Whole electrons as constraints: singlet BeB⁺ as its bond stretches, (4e, 8o)

The bond length is set to r = 2.21, 4.4, 5.5 and 7.1 Å. At each point H is the Coulomb Hamiltonian of 4 electrons in the 8 active orbitals of a ¹A₁ CASSCF/def2-SVP solution, with 2 inner orbitals (2 a₁) kept full. This finite model is defined by its integrals in double precision, and its lower bounds say nothing about the continuum.

The active orbitals are rotated to diagonalize their Löwdin population on one side of the bond, A (Be), assigned to A if that exceeds ½, and made natural within each side. At 7.1 Å, A has orbitals 1, 2, 3 and 4 of these (C2v labels):
1 (a₁): Be 2sσ
2 (a₁): Be 2pσ
3 (b₁): Be 2pπ
4 (b₂): Be 2pπ
5 (a₁): B 2sσ
6 (a₁): B 2pσ
7 (b₁): B 2pπ
8 (b₂): B 2pπ

E(r) is H's lowest singlet eigenvalue, in millihartree (mEh) from −38.898 hartree, and the stretching energy is E(7.1 Å) − E(2.21 Å). Do the density-matrix lower bounds share out fractions of an electron, and what does it buy to forbid that?

Energy bounds are rounded outwards (lower ones down, upper ones up). The gaps and percentages that follow come from the printed numbers, and are rounded up where marked ≤.

⟨H⟩ is linear in the one- and two-electron density matrices (the moments), so its minimum under conditions that every state obeys is a lower bound, here certified in interval arithmetic. The minimizing moments are called the optimum. With annihilators a, occupations n = a†a and their total N, ⟨B†B⟩ ≥ 0 for any linear combination B of monomials aa (D), a†a† (Q) or a†a (G). For aaa (T1) or a†aa (T2), the three-electron terms cancel in ⟨B†B + BB†⟩ ≥ 0. The moments are spin-invariant, and obey the sum rules ⟨X(N − 4)⟩ = ⟨XS_z⟩ = 0 for X = 1 or a†a.

A count K, meaning a sum of occupations with integer coefficients, has integer eigenvalues, so ⟨(K − j)(K − j − 1)⟩ ≥ 0 for every whole j. This cut is linear in the moments. It says that if ⟨K⟩ has the fractional part f, then K's variance is at least f(1 − f), where G only asks for 0.

Full CI gives a numerically exact trial state Ψ, and a stretching energy of 39.899 mEh. Each lower bound below is followed by its gap to the trial energy, as a share of that. N_A counts the active electrons on A, and is listed by its mean and variance (rounded and uncertified). A ! marks a variance that no state could have.
r | E ≤ | N_A in Ψ | E ≥ by DQG | its N_A | E ≥ by DQG+T1+T2 | its N_A
2.21 Å | 0.154 | 1.587, 0.370 | −9.81 (25%) | 1.581, 0.325 | −0.217 (0.93%) | 1.587, 0.368
4.4 Å | 36.103 | 1.978, 0.023 | 24.55 (29%) | 1.807, 0.042 ! | 35.509 (1.5%) | 1.947, 0.028 !
5.5 Å | 39.082 | 1.998, 0.002 | 23.87 (38%) | 1.770, 0.019 ! | 38.262 (2.1%) | 1.930, 0.009 !
7.1 Å | 40.053 | 2.000, 0.000 | 20.81 (48%) | 1.740, 0.015 ! | 37.16 (7.3%) | 1.840, 0.008 !
So at 7.1 Å, DQG and DQG+T1+T2 share the charge between the sides as no state or mixture of states could.

At 7.1 Å, Ψ has the leading weights |20002000⟩ 0.819, |02002000⟩ 0.031, |00202000⟩ 0.031, |00022000⟩ 0.031 (digits are occupations), and the mean occupations 1.80, 0.07, 0.07, 0.07, 1.82, 0.06, 0.06, 0.06. The DQG optimum has 1.52, 0.07, 0.07, 0.07, 1.77, 0.23, 0.13, 0.13. A search over coefficients 0 and ±1 now adds, at first one at a time, cuts that are violated by over 0.001 (n with no arrow counts both spins). Each line describes the optimum under the cuts above it, only the first few are shown, and a sum marked ≈ was taken before rounding. From DQG, each line's cut is the best of up to six tried, except an opening one for N_A.

From DQG, where E ≥ 20.81:
K = N_A = n₁ + n₂ + n₃ + n₄ has the mean 1.517 + 0.075 + 0.074 + 0.074 ≈ 1.740 and, from its terms' variances and covariances, the variance 0.346 + 0.127 + 0.125 + 0.125 + 2(−0.114 − 0.112 − 0.112 − 0.006 − 0.006 − 0.006) ≈ 0.015, below 0.740×0.260 = 0.192 (in Ψ, 2.000 and 0.000). Imposing ⟨(K − 1)(K − 2)⟩ ≥ 0 gives E ≥ 40.042, with 99.9% of the gap closed.

From DQG+T1+T2, where E ≥ 37.16:
K = N_A = n₁ + n₂ + n₃ + n₄ has the mean 1.840 and the variance 0.008, below 0.840×0.160 = 0.134 (in Ψ, 2.000 and 0.000). Imposing ⟨(K − 1)(K − 2)⟩ ≥ 0 gives E ≥ 40.052, with 99.97% of the gap closed.

At 4.4 Å, the orbitals are 1 [Be 2sσ, a₁], 2 [Be 2pσ, a₁], 3 [Be 2pπ, b₁], 4 [Be 2pπ, b₂], 5 [B 2sσ, a₁], 6 [B 2pσ, a₁], 7 [B 2pπ, b₁] and 8 [B 2pπ, b₂], with the first 4 on A. Ψ has the leading weights |20002000⟩ 0.804, |02002000⟩ 0.031, |00202000⟩ 0.028, |00022000⟩ 0.028, and the mean occupations 1.79, 0.07, 0.06, 0.06, 1.82, 0.08, 0.06, 0.06. The DQG optimum has 1.60, 0.08, 0.06, 0.06, 1.80, 0.22, 0.09, 0.09.

From DQG, where E ≥ 24.55:
K = N_A = n₁ + n₂ + n₃ + n₄ has the mean 1.598 + 0.084 + 0.063 + 0.063 ≈ 1.807 and, from its terms' variances and covariances, the variance 0.362 + 0.140 + 0.116 + 0.116 + 2(−0.133 − 0.100 − 0.100 − 0.005 − 0.005 − 0.004) ≈ 0.042, below 0.807×0.193 = 0.156 (in Ψ, 1.978 and 0.023). Imposing ⟨(K − 1)(K − 2)⟩ ≥ 0 gives E ≥ 34.925, with 90% of the gap closed.
K = n₁ + n₂↑ + n₃↓ + n₄↓ has the mean 1.8730 and the variance 0.1073, below 0.8730×0.1270 = 0.1109 (in Ψ, 1.8822 and 0.1053). Imposing ⟨(K − 1)(K − 2)⟩ ≥ 0 gives E ≥ 35.070, with 91% of the gap closed so far.

From DQG+T1+T2, where E ≥ 35.509:
K = N_A = n₁ + n₂ + n₃ + n₄ has the mean 1.947 and the variance 0.028, below 0.947×0.053 = 0.050 (in Ψ, 1.978 and 0.023). Imposing ⟨(K − 1)(K − 2)⟩ ≥ 0 gives E ≥ 35.976, with 79% of the gap closed.

The lower bounds after up to 8 such cuts each, with the share of each gap that the cut for N_A alone closes, and that all of them close (– if the search found none violated by over 0.001 at the start, or there was no gap):
r | DQG and cuts | N_A alone | all cuts | DQG+T1+T2 and cuts | N_A alone | all cuts
2.21 Å | −9.59 (24%) | – | 2.2% | −0.217 (0.93%) | – | –
4.4 Å | 35.070 (2.6%) | 90% (E ≥ 34.925) | 91% | 35.976 (0.32%) | 79% (E ≥ 35.976) | 79%
5.5 Å | 38.986 (0.24%) | 99.4% (E ≥ 38.986) | 99.4% | 39.075 (0.018%) | 99.1% (E ≥ 39.075) | 99.1%
7.1 Å | 40.042 (0.028%) | 99.9% (E ≥ 40.042) | 99.9% | 40.052 (≤ 0.0026%) | 99.97% (E ≥ 40.052) | 99.97%

At 7.1 Å, DQG with cuts (0.8 s, the whole search included) is tighter than DQG+T1+T2 without (3.2 s). In this orbital space the stretching energy is at least 20.81 − 0.154 = 20.656 mEh by DQG, and at least 40.052 − 0.154 = 39.898 by DQG+T1+T2 and cuts.